Finite-size gap criteria for a qutrit chain with a matrix-product ground state

On an infinite chain with the states |0⟩, |1⟩, |2⟩, Ω has amplitudes ⋯A(s₁)A(s₂)⋯, where
A(0) = [[1,−1], [−1,0]]
A(1) = [[1,1], [1,1]]
A(2) = [[1,1], [0,−1]]
In H = Σhᵢ, each h projects 2 adjacent sites on the kernel of their density matrix in Ω. Bound the bulk gap Δ.

All bounds are rounded outwards (lower ones down, upper ones up). The percentage width comes from the printed bounds, as does the percentage after “at least”, which is rounded down.

The entries of A(s₁)A(s₂) give the 2-site states that occur in Ω:
(1,1): 2|00⟩ + |02⟩ + 2|11⟩ + |12⟩ + 2|21⟩ + |22⟩
(1,2): −|00⟩ + 2|02⟩ − |10⟩ + 2|11⟩ − |20⟩ + 2|21⟩
(2,1): −|00⟩ − |01⟩ − |02⟩ + 2|11⟩ + |12⟩ + |20⟩ − |21⟩
(2,2): |00⟩ − |01⟩ − |02⟩ − |10⟩ + 2|11⟩ − |21⟩ + |22⟩
They span 4 of 9 dimensions. Products of length 2 span all 2×2 matrices and 3 sites have exactly 4 zero-energy states. So on any longer stretch those differ only by their end indices, and Ω is the infinite chain's only one. The range of h is the orthogonal complement, spanned by these vectors:
|01⟩ − |10⟩ + |20⟩
|01⟩ + |10⟩ + |11⟩ − 2|12⟩ + |20⟩
2|01⟩ + |10⟩ + |11⟩ − |20⟩ − |21⟩
|00⟩ + |02⟩ − |10⟩ + |12⟩ − |21⟩ − 2|22⟩
|01⟩ − 2|02⟩ − |10⟩ + |12⟩ − |20⟩ + |21⟩ − |22⟩

H² is H plus anticommutators, and only those of overlapping terms can be negative. Projectors obey {h₁,h₂} ≥ −c(h₁ + h₂), where c² is the largest eigenvalue x < 1 of h₁h₂. Its distinct blocks with such an x above 0:
On the 27 states connected to |000⟩ h₁ and h₂ have ranks 15 and 15; x = 0.512
So c ≤ 0.716: H² ≥ (1 − 2c)H has coefficient −0.432 and fails.

Finite-size criteria. Let εₘ be the least nonzero level of m consecutive terms. Here ε₅ ≥ 0.2208, so for weights wⱼ the translates of (Σwⱼhⱼ)² sum to at least ε₅(Σwⱼ)²H/5, by Cauchy–Schwarz. That sum counts the products of terms n apart with weight qₙ = Σwⱼwⱼ₊ₙ. Compared with q₁H², it lacks only products of commuting terms, which are ≥ 0, and h² = h bounds its excess.
Knabe's flat weights: w = (1, 1, 1, 1, 1), q = (5, 4, 3, 2, 1), so 4H² + H ≥ (5²/5)·0.2208H, and Δ ≥ 0.026.
Gosset and Mozgunov's j(m + 1 − j): w = (5, 8, 9, 8, 5), q = (259, 224, 154, 80, 25), so 224H² + 35H ≥ (35²/5)·0.2208H, and Δ ≥ 0.0852.

The transfer map E(X) = ΣA(s)XA(s)ᵀ is [[3,1,1,3], [0,0,2,0], [0,2,0,0], [2,1,1,2]] on X₁₁,X₁₂,X₂₁,X₂₂. From (x + 2)x(x − 2)(x − 5) = 0 its top eigenvalue is λ = 5, with left eigenvector L = [[3,2], [2,3]] and right R = diag(3, 2). The next in modulus is 2, so the correlation length is 1.09.

One site has density matrix [[12,−10,1], [−10,50,15], [1,15,13]]/75. A single mode Σₓe^(ikx)(Oₓ − ⟨O⟩)Ω is orthogonal to Ω, so Δ is at most its energy f/S, where f and S are the Fourier sums over all x of ⟨O₀†HOₓ⟩ and of the connected Cₓ = ⟨O₀†Oₓ⟩:
O | ⟨O⟩ | C₀, C₁, C₂ | f | k | S | Δ ≤
|0⟩⟨0| | 4/25 | 84/625, 77/1875, 2/125 | 0.1336 + 0.004065 cos k | 0 | 506/1875 | 0.511
|0⟩⟨1| | −2/15 | 146/225, 2/225, 16/1125 | 0.815 − (91/1900) cos k | 0 | 0.694 | 1.11
|0⟩⟨2| | 1/75 | 974/5625, −166/5625, 16/1125 | 0.165 − 0.00173 cos k | π | 0.278 | 0.600
|1⟩⟨0| | −2/15 | 32/225, 2/225, 16/1125 | 0.1493 + 0.01023 cos k | π | 52/315 | 0.843
|1⟩⟨1| | 2/3 | 2/9, 4/45, 8/225 | 389/1976 + (139/6175) cos k | 0 | 14/27 | 0.424
|1⟩⟨2| | 1/5 | 2/15, 0, 7/375 | 0.1157 + 0.03445 cos k | π | 44/225 | 0.416
|2⟩⟨0| | 1/75 | 899/5625, −166/5625, 16/1125 | 0.2151 − (27/1300) cos k | π | 0.2646 | 0.892
|2⟩⟨1| | 1/5 | 47/75, 0, 7/375 | 0.752 + 0.114 cos k | π | 31/45 | 0.927
|2⟩⟨2| | 13/75 | 806/5625, 56/5625, 4/1125 | 0.219 − 0.0258 cos k | 0 | 0.175 | 1.11
Optimizing a plane wave of one tensor B that replaces the A's on 1, 2, 3, 4, 5 sites (8, 24, 72, 216, 648 parameters, 3 s) gives Δ ≤ 0.1889, 0.1853, 0.1849, 0.1849, 0.1849 at k = π.

The lower bounds from each length follow. A semidefinite program also finds a γ for which H² − γH splits into positive m-term pieces and positive distant products, so Δ ≥ γ.
m | largest matrix | εₘ ≥ | Knabe | Gosset–Mozgunov | unknowns in the program | γ | seconds
2 | 27 | 0.2848 | none | none | 15 | fails (≈ −0.14) | 0.02
3 | 81 | 0.2564 | none | none | 276 | 0.162 | 0.2
4 | 243 | 0.2323 | none | 0.0384 | 3003 | 0.1809 | 11
5 | 729 | 0.2208 | 0.026 | 0.0852 | – | not run | 0.5

So 0.1809 ≤ Δ ≤ 0.1849, a width of 2.2% of the upper bound. The level ε₅ exceeds Δ by at least 19%.

Multiplying A(2) by t and rebuilding h gives these brackets, from γ on 3 terms and B on 4 sites:
t | correlation length | Δ
1/3 | 1.89 | 0 to 0.0392
1/2 | 1.74 | 0.00836 to 0.0659
1 | 1.09 | 0.162 to 0.185
2 | 2.21 | 0.0556 to 0.0709
3 | 4.02 | 0.00469 to 0.0223